Glauber dynamics of the Ising ferromagnet in a field on the triangular lattice with a site on every edge

Every site of the triangular lattice with a site on every edge (each corner site has 6 neighbours; each edge site has 2 neighbours) has a spin + or −. A configuration's weight has a factor 5/3 per bond with equal spins and 3 per +. At rate 1 each site is redrawn given the rest. Bound the generator's least nonzero decay rate Δ, for all large periodic systems whose sides are multiples of 6 cells.

All bounds and ranges are rounded outwards (lower limits down, upper ones up). The percentage width comes from the printed bounds.

Dobrushin's bound. A one-site difference between two coupled copies heals at rate 1. It spreads to a neighbour no faster than its influence, the total variation by which it changes that neighbour's law. So Δ ≥ 1 − Σ influence. Throughout, outside neighbours are treated as independent, even if shared or adjacent, which only adds cases. A site's law, as one neighbour (the partner) changes, with one row for each value of its odds:
other neighbours | odds +:− without the partner | P(+) if the partner is +, − | influence (decimals rounded up)
corner site:
+++++ | 3125:81 | 15625/15868, 625/652 | 0.0261
++++− | 125:9 | 625/652, 25/28 | 75/1141
+++−− | 5:1 | 25/28, 3/4 | 1/7
++−−− | 9:5 | 3/4, 27/52 | 3/13
+−−−− | 81:125 | 27/52, 243/868 | 675/2821
−−−−− | 729:3125 | 243/868, 2187/17812 | 0.1572
edge site:
+ | 5:1 | 25/28, 3/4 | 1/7
− | 9:5 | 3/4, 27/52 | 3/13
With the largest influences rounded up, weighting corner and edge sites 12:7 multiplies each term by the neighbour's weight over the site's, and 1 − max((7/2)·3/13, (24/7)·0.2393) gives Δ ≥ 0.179.

Pairs. Minus the generator is a sum H of projectors hₓ = 1 − (conditional average over site x), which commute unless adjacent, so H² ≥ H + Σ{h,h′} over bonds. Also {h,h′} ≥ −c(th + h′/t) for any t > 0, with c the two sites' maximal correlation given the rest. The largest distinct values:
their odds without each other | joint weights | c²
5:1, 9:5 | [[225,75], [27,25]] | 3600²/(300·52·252·100) = 3/91
9:5, 9:5 | [[81,27], [27,25]] | 1296²/(108·52·108·52) = 9/169
81:125, 5:1 | [[2025,243], [1875,625]] | 810000²/(2268·2500·3900·868) = 0.0342
81:125, 9:5 | [[729,243], [675,625]] | 291600²/(972·1300·1404·868) = 0.0552
729:3125, 5:1 | [[18225,2187], [46875,15625]] | 0.0225
729:3125, 9:5 | [[6561,2187], [16875,15625]] | 0.0363
So c ≤ 0.235. Then weighting corner and edge sites 7:4 multiplies each term by the neighbour's weight over the site's, and 1 − max((24/7)·0.235, (7/2)·0.235) gives Δ ≥ 0.1775.

The coefficient of h may depend on the other sites, which h leaves alone. An exact check shows {h,h′} + ah + a′h′ ≥ 0 with these a, listed by the site's odds without its partner, for partner +, −:
corner site: 3125:81 → 0.1, −0.07; 125:9 → 0.13, −0.06; 5:1 → 0.18, −0.03; 9:5 → 0.23, 0.02; 81:125 → 0.27, 0.08; 729:3125 → 0.21, 0.1
edge site: 5:1 → 0.29, 0.1; 9:5 → 0.48, 0.29
Over its bonds, a site's a add up, for example, to −0.07 + 5·0.13 = 0.58 amid +++++− (corner); −2·0.06 + 4·0.18 = 0.6 amid ++++−− (corner); −3·0.03 + 3·0.23 = 0.6 amid +++−−− (corner); 4·0.02 + 2·0.27 = 0.62 amid ++−−−− (corner); 2·0.29 = 0.58 amid ++ (edge); 0.1 + 0.48 = 0.58 amid +− (edge); 2·0.29 = 0.58 amid −− (edge). The largest possible sum is 0.62, so Δ ≥ 0.38.

Clusters. A semidefinite program shares the products in H² among the bonds and the connected sets of k sites, so that each set's Σb{h,h′} + Σah is ≥ 0 for every boundary. Then Δ ≥ 1 − Σa, summed over the sets that contain a site.
k | shapes | boundary cases | Δ ≥ (each a constant) | Δ ≥ (each a depends on the neighbours) | unknowns in the latter | seconds
2 | 1 | 12 | 0.185 | 0.429 | 16 | 0.01
3 | 2 | 48 | 0.258 | 0.511 | 54 | 0.06
4 | 2 | 88 | 0.272 | 0.540 | 84 | 0.5
5 | 4 | 259 | 0.284 | 0.571 | 158 | 9.9
Without the positive products of non-neighbours, k = 5 gives 0.456.

Upper bound. Δ ≤ ⟨H²⟩/⟨H⟩ for any test function. Take Σεₓuₓ, with u = 1, −1 on +, − and ε of one sign, of size 2:1 on corner and edge sites. With dₓ = hₓuₓ, the ratio is 1 + 2Σ_bonds Re(ε*ε′)⟨dd′⟩/Σ_sites |ε|²⟨d²⟩. Each average lies between its extremes over all boundary conditions of a surrounding patch:
patch | ⟨d²⟩ corner | ⟨d²⟩ edge | ⟨dd′⟩ | Δ ≤
8 sites (0.01 s) | 0.152 to 0.346 | 0.404 to 0.694 | −0.0731 to −0.0221 | 0.847
10 sites (0.01 s) | 0.153 to 0.327 | 0.407 to 0.586 | −0.0621 to −0.0222 | 0.827
14 sites (0.02 s) | 0.155 to 0.288 | 0.413 to 0.455 | −0.0463 to −0.0226 | 0.785
20 sites (0.6 s) | 0.156 to 0.219 | 0.414 to 0.443 | −0.0359 to −0.023 | 0.750
Per cell, the last is 1 + (−24·0.023)/(4·0.219 + 3·0.443). So 0.571 ≤ Δ ≤ 0.750, a width of 24% of the upper bound.